Temple's inequality for a particle on the 3-sphere

(a) A particle on the unit 3-sphere has H = −∇² + V with V = −(1/2) cos θ + 2 cos³θ (ħ²/2m = 1), where θ is the angle from a pole. E₀ is its lowest energy. Enclose E₀ from the mean and variance of H in simple states, with a proved bound on the next level.
(b) As in (a), with V = −cos θ + 2 cos³θ.
(c) As in (a), with V = −2 cos θ + 2 cos³θ.

Bounds are rounded outwards (lower ones down, upper ones up), and energy variances are rounded up. Gaps and percentages come from the rounded numbers as printed.

(a) The ground state has no node, so work among functions of θ alone. Here ∇²ψ = ψ″ + 2ψ′ cot θ, with weight sin²θ. With c = cos θ ∈ [−1, 1], V = 2c³ − c/2.

Let E₁ be the next level in this sector. Without V, level n is n(n + 2). Since
  V + 3/2 = 2c³ − c/2 + 3/2 = (c + 1)[2(c − 1/2)² + 1] ≥ 0
min–max gives E₁ ≥ 3 − 3/2 = 3/2.

If E₁ ≥ ρ, then (H − E₀)(H − ρ) ≥ 0, so a state of mean energy η < ρ and variance σ² gives Temple's bounds η − σ²/(ρ − η) ≤ E₀ ≤ η. Take ρ = 3/2.

For ψ = 1 − c/4, Hψ = −c⁴/2 + 2c³ + c²/8 − 5c/4. Averaging over the normalized measure, ⟨cⁿ⁺²⟩/⟨cⁿ⟩ = (n + 1)/(n + 4) and odd moments vanish, so ⟨c²⟩ = 1/4, ⟨c⁴⟩ = 1/8, ⟨c⁶⟩ = 5/64 and ⟨c⁸⟩ = 7/128. Then
  ‖ψ‖² = ⟨c²/16 − c/2 + 1⟩ = 1/64 + 1 = 65/64
  (ψ, Hψ) = ⟨c⁵/8 − c⁴ + 63c³/32 + 7c²/16 − 5c/4⟩ = −1/8 + 7/64 = −1/64
  ‖Hψ‖² = ⟨c⁸/4 − 2c⁷ + 31c⁶/8 + 7c⁵/4 − 319c⁴/64 − 5c³/16 + 25c²/16⟩ = 7/512 + 155/512 − 319/512 + 25/64 = 43/512
so η = (−1/64)/(65/64) = −1/65 and σ² = (43/512)/(65/64) − (1/65)² < 0.0825. Thus E₀ ≥ −1/65 − 0.0825/(3/2 + 1/65) > −0.070.

So −0.070 ≤ E₀ ≤ −0.015, a gap of 3.7% of the zero-point energy (1.47). Numerically (uncertified) E₀ ≈ −0.0252. On the same scale the lower bound misses it by 3.0%, and the upper by 0.69%. With the numerical E₁ ≈ 2.968 for ρ, this state would give about −0.0430 (uncertified).

(b) With c = cos θ ∈ [−1, 1], V = 2c³ − c.

Without V, level n is n(n + 2). Since
  V + 1 = 2c³ − c + 1 = (c + 1)[(c − 1)² + c²] ≥ 0
min–max gives E₁ ≥ 3 − 1 = 2.

Take ρ = 2.

For ψ = 1, Hψ = 2c³ − c. Averaging over the normalized measure, ⟨cⁿ⁺²⟩/⟨cⁿ⟩ = (n + 1)/(n + 4) and odd moments vanish, so ⟨c²⟩ = 1/4, ⟨c⁴⟩ = 1/8 and ⟨c⁶⟩ = 5/64. Then
  (ψ, Hψ) = ⟨2c³ − c⟩ = 0
  ‖Hψ‖² = ⟨4c⁶ − 4c⁴ + c²⟩ = 5/16 − 1/2 + 1/4 = 1/16
so η = 0 and σ² = 1/16. Thus E₀ ≥ −(1/16)/(2) = −1/32 > −0.032.

So −0.032 ≤ E₀ ≤ 0.000, a gap of 3.2% of the zero-point energy (0.996). Numerically (uncertified) E₀ ≈ −0.0042. On the same scale the lower bound misses it by 2.8%, and the upper by 0.42%. With the numerical E₁ ≈ 2.985 for ρ, this state would give about −0.0209 (uncertified).

(c) With c = cos θ ∈ [−1, 1], V = 2c³ − 2c.

Without V, level n is n(n + 2). Since
  V + 4/5 = 2c³ − 2c + 4/5 = (c − 3/5)²(2c + 11/5) + (1/5)(c − 1/5)² ≥ 0
min–max gives E₁ ≥ 3 − 4/5 = 11/5.

Take ρ = 11/5.

For ψ = 1 + c/4, Hψ = c⁴/2 + 2c³ − c²/2 − 5c/4. Averaging over the normalized measure, ⟨cⁿ⁺²⟩/⟨cⁿ⟩ = (n + 1)/(n + 4) and odd moments vanish, so ⟨c²⟩ = 1/4, ⟨c⁴⟩ = 1/8, ⟨c⁶⟩ = 5/64 and ⟨c⁸⟩ = 7/128. Then
  ‖ψ‖² = ⟨c²/16 + c/2 + 1⟩ = 1/64 + 1 = 65/64
  (ψ, Hψ) = ⟨c⁵/8 + c⁴ + 15c³/8 − 13c²/16 − 5c/4⟩ = 1/8 − 13/64 = −5/64
  ‖Hψ‖² = ⟨c⁸/4 + 2c⁷ + 7c⁶/2 − 13c⁵/4 − 19c⁴/4 + 5c³/4 + 25c²/16⟩ = 7/512 + 35/128 − 19/32 + 25/64 = 43/512
so η = (−5/64)/(65/64) = −1/13 and σ² = (43/512)/(65/64) − (1/13)² = 519/6760. Thus E₀ ≥ −1/13 − (519/6760)/(11/5 + 1/13) = −131/1184 > −0.1107.

So −0.1107 ≤ E₀ ≤ −0.0769, a gap of 4.9% of the zero-point energy (0.684). Numerically (uncertified) E₀ ≈ −0.08542. On the same scale the lower bound misses it by 3.7%, and the upper by 1.2%. With the numerical E₁ ≈ 3.066 for ρ, this state would give about −0.10135 (uncertified).